A Delsarte–Yudin test of an eigenspace embedding of the Berlekamp–van Lint–Seidel graph as a ground state of 1/r² on S¹⁰⁹

N = 243 classical particles lie on the unit sphere in ℝ¹¹⁰, and r is the chord between two. The energy E sums 1/r² over all 29403 pairs, and E₀ is its minimum. The candidate is the vertices of the Berlekamp–van Lint–Seidel graph, which is distance-regular with intersection array {22, 20; 1, 2}, projected on the eigenspace −5 of its adjacency matrix and normalized.

Bounds are rounded outwards (lower ones down, upper ones up). Unlike other decimals, differences from a bound (also as percentages) use its printed value.

A vertex has 22, 220 others at graph distances 1, 2. The eigenvalue equation for the inner products t_i at distance i reads 22t₁ = −5, 1 + t₁ + 20t₂ = −5t₁, so they are −5/22, 1/55. Their squares sum to 243/110 over all vertices, which confirms the dimension 243/(243/110) = 110.

With t = x·y = 1 − r²/2, a pair has f(t) = 1/(2 − 2t). The zonal polynomials of S¹⁰⁹ are P₁ = t, P₂ = (110t² − 1)/109, P₃ = (112t³ − 3t)/109, P₄ = (4256t⁴ − 224t² + 1)/4033, … Decimals are calculated from unrounded values, and then rounded.
t | partners n | f | P₂ | P₃ | P₄
−5/22 | 22 | 11/27 | 103/2398 | −1685/290158 | 0.00019461
1/55 | 220 | 55/108 | −53/5995 | −0.00049424 | 0.00022971
So E/N = ½ Σ n f = 121/2. The candidate's structure factors S_k = 1 + Σ n P_k are S₁ = 0, S₂ = 0, S₃ = 251748/329725, S₄ = 1.0548, so it's a 2-design. Any configuration's S_k are sums of squares, and for h = Σ c_k P_k,
2E/N = 243c₀ − h(1) + Σ n (f − h) + Σ_(k≥1) c_k S_k.
A bound needs h ≤ f and c₁, c₂, … ≥ 0.

Interpolating f at its own −5/22, −5/22, 1/55, 1/55 gives Newton coefficients 11/27, 242/729, 6655/19683, 0.3443703, and h = 0.5044339 + 0.5098134 P₁ + (171457/354294) P₂ + 0.3351461 P₃. It proves E₀/N ≥ 60.3720, and misses the candidate by (c₃S₃)/2 ≈ 0.128.

In an ideal 3-design, the 242 partners would have Σt = −1, Σt² = 133/110, Σt³ = −1. Gauss quadrature puts them at the roots of 14520t² + 11990t − 23, that is at −0.8277, 0.0019, with weights 1.76, 240.24. Let h touch f nearby. The divided differences of f at −2/3, −2/3, 0, 0 are
order 0: 3/10, 3/10, 1/2, 1/2
order 1: 9/50, 3/10, 1/2
order 2: 9/50, 3/10
order 3: 9/50
Newton's products expand as
t + 2/3 = 2/3 + P₁
(t + 2/3)² = 449/990 + (4/3) P₁ + (109/110) P₂
(t + 2/3)²t = 2/165 + (475/1008) P₁ + (218/165) P₂ + (109/112) P₃
So h = 2771/5500 + (2827/5600) P₁ + (2289/5500) P₂ + (981/5600) P₃. The slack f − h = (9/50)(t + 2/3)²t²/(1 − t) is nonnegative on [−1, 1). Hence E₀/N ≥ (243c₀ − h(1))/2 = (243 × 2771/5500 − 8/5)/2, and
60.4139 ≤ E₀/N ≤ 60.5000.

These bounds differ by 0.0861, which is 15% of the 0.565 saved over random positions. Of the slack, 18.7% comes from t = −5/22, 3.6% from t = 1/55 and 77.7% from S₃.

Lower degrees give 60.25 (degree 1, contacts at −0.004) and 60.401 (degree 2, contacts at −1, 0.001).